A Delsarte–Yudin test of 3 mutually unbiased bases in dimension 16 as a ground state of 1/r⁴ on ℂP¹⁵

N = 48 pure states of a system with 16 levels act as classical particles. Unit vectors x and y have the distance r = √(1 − |⟨x,y⟩|²). The energy E sums 1/r⁴ over all 1128 pairs, and E₀ is its minimum. The candidate is 3 of the 17 mutually unbiased bases that are known to exist here.

Bounds are rounded outwards (lower ones down, upper ones up). Unlike other decimals, differences from a bound (also as percentages) use its printed value.

A vector is orthogonal to the 15 others of its basis, and has squared overlap 1/16 with the 32 in other bases.

With t = |⟨x,y⟩|², a pair has f(t) = 1/(1 − t)². The zonal polynomials of ℂP¹⁵ are P₁ = (16t − 1)/15, P₂ = (153t² − 34t + 1)/120, P₃ = (1140t³ − 513t² + 54t − 1)/680, … Decimals are calculated from unrounded values, and then rounded.
t | partners n | f | P₁ | P₂ | P₃
0 | 15 | 1 | −1/15 | 1/120 | −1/680
1/16 | 32 | 256/225 | 0 | −9/2048 | 133/139264
So E/N = ½ Σ n f = 11567/450. The candidate's structure factors S_k = 1 + Σ n P_k are S₁ = 0, S₂ = 63/64, S₃ = 4389/4352, so it's a 1-design. Any configuration's S_k are sums of squares, and for h = Σ c_k P_k,
2E/N = 48c₀ − h(1) + Σ n (f − h) + Σ_(k≥1) c_k S_k.
A bound needs h ≤ f and c₁, c₂, … ≥ 0.

Interpolating f at its own 0, 1/16, 1/16 gives Newton coefficients 1, 496/225, 12032/3375, and h = 4399/3825 + (5266/2025) P₁ + (96256/34425) P₂. It proves E₀/N ≥ 24.328, and misses the candidate by (c₂S₂)/2 ≈ 1.38.

With S₁ = 0 the 47 partners have the mean t = 2/47, so Jensen's inequality suggests a tangent there. At t = 2/47, f = 2209/2025 and f′ = 207646/91125, so the tangent is h = 2209/1944 + (103823/48600) P₁. The slack f − h = (2209/91125)(t − 2/47)²(139 − 94t)/(1 − t)² is nonnegative on [0, 1). Hence E₀/N ≥ (48c₀ − h(1))/2 = (48 × 2209/1944 − 2209/675)/2, and
25.6353 ≤ E₀/N ≤ 25.7045.

These bounds differ by 0.0692, which is 4.9% of the 1.41 saved over random positions. Of the slack, 66.2% comes from t = 0 and 33.8% from t = 1/16. The candidate is not a ground state: numerical descent reaches a verified E/N ≤ 25.6355, which is below the candidate's E/N by 0.0689, or over 99% of the gap. So 25.6353 ≤ E₀/N ≤ 25.6355.